Three-index conditions on a few orbitals: SiP, (9e, 8o)

The bond length is set to 1.98 Å. H is the Coulomb Hamiltonian of 9 electrons in the 8 natural orbitals of a ²A₁ CASSCF/cc-pVTZ solution, with 10 inner orbitals (6 a₁, 2 b₁, 2 b₂) kept full. This finite model is defined by its integrals in double precision, and its lower bounds say nothing about the continuum.

Orbitals (C2v labels; main atomic weights):
1 (a₁): σ; P 3s 60%, Si 3s 22%
2 (a₁): mixed σ; Si 3s 48%, P 3p 26%
3 (b₁), 4 (b₂): π; P 3p 61%, Si 3p 38%
5 (a₁): σ; Si 3p 44%, P 3p 37%
6 (b₁), 7 (b₂): π*; Si 3p 59%, P 3p 39%
8 (a₁): σ*; Si 3p 38%, P 3p 30%

The determinant Φ with occupations |22221000⟩ and unpaired spins up lies at −629.5895 hartree. E is H's lowest doublet eigenvalue, in millihartree (mEh) from there, and −E will be called the correlation energy. On which orbitals must T1 and T2′ be imposed to mend the DQG lower bound?

Energy bounds are rounded outwards (lower ones down, upper ones up). The gaps and percentages that follow come from the printed numbers.

⟨H⟩ is linear in the one- and two-electron density matrices (the moments), so its minimum under conditions that every state obeys is a lower bound, here certified in interval arithmetic. The minimizing moments are called the optimum. With annihilators a, occupations n = a†a and their total N, ⟨B†B⟩ ≥ 0 for any linear combination B of monomials aa (D), a†a† (Q) or a†a (G). For aaa (T1) or a†aa (T2), the three-electron terms cancel in ⟨B†B + BB†⟩ ≥ 0. T2′ is ⟨B†B + CC†⟩ ≥ 0, where C is of type a†aa and B adds single annihilators to it. With S_z = S = 1/2, the sum rules are ⟨X(N↑ − 5)⟩ = ⟨X(N↓ − 4)⟩ = ⟨XS₊⟩ = 0 for X = 1 or a†a.

Full CI (616 ²A₁ functions) gives a state Ψ with the leading weights |22221000⟩ 0.879, |22111110⟩ 0.020, |22021200⟩ 0.018, |22201020⟩ 0.018, |21122100⟩ 0.012, |21212010⟩ 0.012 and occupations 1.991, 1.939, 1.913, 1.913, 1.023, 0.095, 0.095, 0.030. Another doublet lies only about 19 mEh higher, so an optimum may resemble a mixture of states more than Ψ. Ψ proves E ≤ −99.725 and is numerically exact, so a lower bound's gap to that is its own slack. DQG gives E ≥ −121.6 in 1 s, a gap of 21.875 mEh, or 22% of the correlation energy.

Restricted to k orbitals, T1 and T2′ are matrices with one row for each operator, or C(2k,3) + 2k C(2k,2) + 2k rows. The DQG optimum, with (uncertified) occupations 1.980, 1.923, 1.795, 1.795, 1.224, 0.119, 0.119, 0.045, violates them by over 10⁻⁵ on 6 of the 28 pairs, 46 of the 56 triples and 70 of the 70 quadruples of orbitals. An eigenvalue is the least value of a condition's mean square over B with coefficients of norm 1. Each line below adds the conditions on one of the most violated sets to DQG, or on all sets of a size at once, as separate matrices.
orbitals | rows | lowest eigenvalue | E ≥ | DQG gap closed
{6,7} | 32 | −0.0093 | −121.4 | 0.9%
{3,6} | 32 | −0.0078 | −121.6 | 0%
{3,6,7} | 116 | −0.020 | −121.0 | 2.7%
{4,6,7} | 116 | −0.020 | −121.0 | 2.7%
{2,3,6} | 116 | −0.012 | −121.4 | 0.9%
{3,4,6,7} | 288 | −0.023 | −118.48 | 14%
{2,3,6,7} | 288 | −0.020 | −120.9 | 3.2%
{2,4,6,7} | 288 | −0.020 | −120.9 | 3.2%
{1,3,6,7} | 288 | −0.020 | −121.0 | 2.7%
all pairs | 896 | – | −121.4 | 0.9%
all triples | 6496 | – | −119.52 | 9.5%

Now grow the best of those quadruples, 3, 4 [π] and 6, 7 [π*], by adding each time the orbital that exposes the lowest eigenvalue. The DQG optimum violates T1 on the set. For B = a₆↑a₃↓a₃↑ (braces are anticommutators), {B†, B} = n₃↑n₃↓n₆↑ + (1−n₃↑)(1−n₃↓)(1−n₆↑) = 1 − n₃↑ − n₃↓ − n₆↑ + n₃↑n₃↓ + n₃↑n₆↑ + n₃↓n₆↑ has the mean 0.005 in Ψ, but −0.008 in that optimum.
The DQG optimum violates T2′ on the set. For B = a†₆↑a₇↓a₄↓, {B†, B} = n₄↓(1−n₆↑)n₇↓ + (1−n₄↓)n₆↑(1−n₇↓) = n₆↑ − n₄↓n₆↑ + n₄↓n₇↓ − n₆↑n₇↓ has the mean 0.005 in Ψ, but −0.016 in that optimum. With 288 rows on {3,4,6,7} (0.8 s), E ≥ −118.48: 14% of the DQG gap is closed.

Adding orbital 1, 2, 5 or 8 would expose an eigenvalue of −0.0041, −0.0095, −0.0013 or −0.0026, so 2 [mixed σ] is next. The previous optimum violates T1 on the enlarged set. Take B₁ = a₄↓a₃↓a₂↑ and B₂ = a₇↓a₆↓a₂↑.
rounded mean of | Ψ | optimum
{B₁†, B₁} = n₂↑n₃↓n₄↓ + (1−n₂↑)(1−n₃↓)(1−n₄↓) = 1 − n₂↑ − n₃↓ − n₄↓ + n₂↑n₃↓ + n₂↑n₄↓ + n₃↓n₄↓ | 0.911 | 0.740
{B₂†, B₂} = n₂↑n₆↓n₇↓ + (1−n₂↑)(1−n₆↓)(1−n₇↓) | 0.012 | 0.001
{B₁†, B₂} = [n₂↑ + (1−n₂↑)]a†₃↓a†₄↓a₇↓a₆↓ = a†₃↓a†₄↓a₇↓a₆↓ | 0.047 | 0.063
In the last column the cross term's size exceeds the Cauchy–Schwarz limit √(0.740×0.001) = 0.027. For B = B₁ − 8B₂, ⟨B†B + BB†⟩ = 0.740 + 64×0.001 − 16×0.063 = −0.204, against 0.927 in Ψ.
The previous optimum violates T2′ on the enlarged set. Take B₁ = a†₂↑a₇↓a₆↓, B₂ = a†₃↑a₄↓a₂↓ and B₃ = a†₂↑a₄↓a₃↓, with {B₁†, B₂} = 0.
rounded mean of | Ψ | optimum
{B₁†, B₁} = (1−n₂↑)n₆↓n₇↓ + n₂↑(1−n₆↓)(1−n₇↓) = n₂↑ − n₂↑n₆↓ − n₂↑n₇↓ + n₆↓n₇↓ | 0.9103 | 0.9091
{B₂†, B₂} = n₂↓(1−n₃↑)n₄↓ + (1−n₂↓)n₃↑(1−n₄↓) | 0.0263 | 0.0349
{B₃†, B₃} = (1−n₂↑)n₃↓n₄↓ + n₂↑(1−n₃↓)(1−n₄↓) | 0.0159 | 0.0042
{B₁†, B₃} = [(1−n₂↑) + n₂↑]a†₆↓a†₇↓a₄↓a₃↓ = a†₆↓a†₇↓a₄↓a₃↓ | 0.0469 | 0.0627
{B₂†, B₃} = −[n₄↓ + (1−n₄↓)]a†₂↑a†₂↓a₃↓a₃↑ = −a†₂↑a†₂↓a₃↓a₃↑ | −0.0101 | −0.0128
For B = B₁ − 3B₂ − 9B₃, the last column gives ⟨B†B + BB†⟩ = 0.9091 + 9×0.0349 + 81×0.0042 − 18×0.0627 − 54×0.0128 = −0.2564, against 1.0453 in Ψ. With 580 rows on {2,3,4,6,7} (1.2 s), E ≥ −117.80: 17% of the DQG gap is closed.

Adding orbital 1, 5 or 8 would expose an eigenvalue of −0.0068, −0.0091 or −0.0095, so 8 [σ*] is next. The previous optimum violates T1 on the enlarged set. Take B₁ = a₈↑a₆↓a₆↑, B₂ = a₈↑a₇↓a₇↑ and B₃ = a₈↑a₂↓a₂↑.
rounded mean of | Ψ | optimum
{B₁†, B₁} = n₆↑n₆↓n₈↑ + (1−n₆↑)(1−n₆↓)(1−n₈↑) = 1 − n₆↑ − n₆↓ − n₈↑ + n₆↑n₆↓ + n₆↑n₈↑ + n₆↓n₈↑ | 0.9182 | 0.9145
{B₂†, B₂} = n₇↑n₇↓n₈↑ + (1−n₇↑)(1−n₇↓)(1−n₈↑) | 0.9182 | 0.9145
{B₃†, B₃} = n₂↑n₂↓n₈↑ + (1−n₂↑)(1−n₂↓)(1−n₈↑) | 0.0167 | 0.0150
{B₁†, B₂} = [n₈↑ + (1−n₈↑)]a†₆↑a†₆↓a₇↓a₇↑ = a†₆↑a†₆↓a₇↓a₇↑ | 0.0076 | 0.0065
{B₁†, B₃} = [n₈↑ + (1−n₈↑)]a†₆↑a†₆↓a₂↓a₂↑ = a†₆↑a†₆↓a₂↓a₂↑ | −0.0593 | −0.0852
{B₂†, B₃} = [n₈↑ + (1−n₈↑)]a†₇↑a†₇↓a₂↓a₂↑ = a†₇↑a†₇↓a₂↓a₂↑ | −0.0593 | −0.0852
For B = B₁ + B₂ + 10B₃, the last column gives ⟨B†B + BB†⟩ = 0.9145 + 0.9145 + 100×0.0150 + 2×0.0065 − 20×0.0852 − 20×0.0852 = −0.0660, against 1.1496 in Ψ.
The previous optimum violates T2′ on the enlarged set. Take B₁ = a†₂↑a₇↓a₆↓, B₂ = a†₈↑a₄↓a₃↓, B₃ = a†₄↑a₃↓a₂↓ and B₄ = a†₂↑a₄↓a₃↓, with {B₁†, B₂} = {B₁†, B₃} = 0.
rounded mean of | Ψ | optimum
{B₁†, B₁} = (1−n₂↑)n₆↓n₇↓ + n₂↑(1−n₆↓)(1−n₇↓) = n₂↑ − n₂↑n₆↓ − n₂↑n₇↓ + n₆↓n₇↓ | 0.9103 | 0.9012
{B₂†, B₂} = n₃↓n₄↓(1−n₈↑) + (1−n₃↓)(1−n₄↓)n₈↑ | 0.9088 | 0.7411
{B₃†, B₃} = n₂↓n₃↓(1−n₄↑) + (1−n₂↓)(1−n₃↓)n₄↑ | 0.0263 | 0.0347
{B₄†, B₄} = (1−n₂↑)n₃↓n₄↓ + n₂↑(1−n₃↓)(1−n₄↓) | 0.0159 | 0.0079
{B₁†, B₄} = [(1−n₂↑) + n₂↑]a†₆↓a†₇↓a₄↓a₃↓ = a†₆↓a†₇↓a₄↓a₃↓ | 0.0469 | 0.0509
{B₂†, B₃} = −[n₃↓ + (1−n₃↓)]a†₄↑a†₄↓a₈↑a₂↓ = −a†₄↑a†₄↓a₈↑a₂↓ | −0.0001 | 0.0015
{B₂†, B₄} = −[n₃↓n₄↓ − (1−n₃↓)(1−n₄↓)]a†₂↑a₈↑ = (1 − n₃↓ − n₄↓)a†₂↑a₈↑ | −0.0387 | −0.0537
{B₃†, B₄} = [n₃↓ + (1−n₃↓)]a†₂↑a†₂↓a₄↓a₄↑ = a†₂↑a†₂↓a₄↓a₄↑ | 0.0101 | 0.0098
For B = B₁ − B₂ + 4B₃ − 13B₄, the last column gives ⟨B†B + BB†⟩ = 0.9012 + 0.7411 + 16×0.0347 + 169×0.0079 − 26×0.0509 − 8×0.0015 − 26×0.0537 − 104×0.0098 = −0.2182, against 1.6518 in Ψ. With 1,024 rows on {2,3,4,6,7,8} (2.1 s), E ≥ −116.93: 21% of the DQG gap is closed.

Adding orbital 1 or 5 would expose an eigenvalue of −0.014 or −0.018, so 5 [σ] is next. With 1,652 rows on {2,3,4,5,6,7,8} (4.5 s), E ≥ −111.48: 46% of the DQG gap is closed.

Orbital 1 [σ] comes last. With 2,496 rows on {1,2,3,4,5,6,7,8} (13 s), E ≥ −100.843: 95% of the DQG gap is closed, and 1.118 mEh (1.1% of the correlation energy) is left.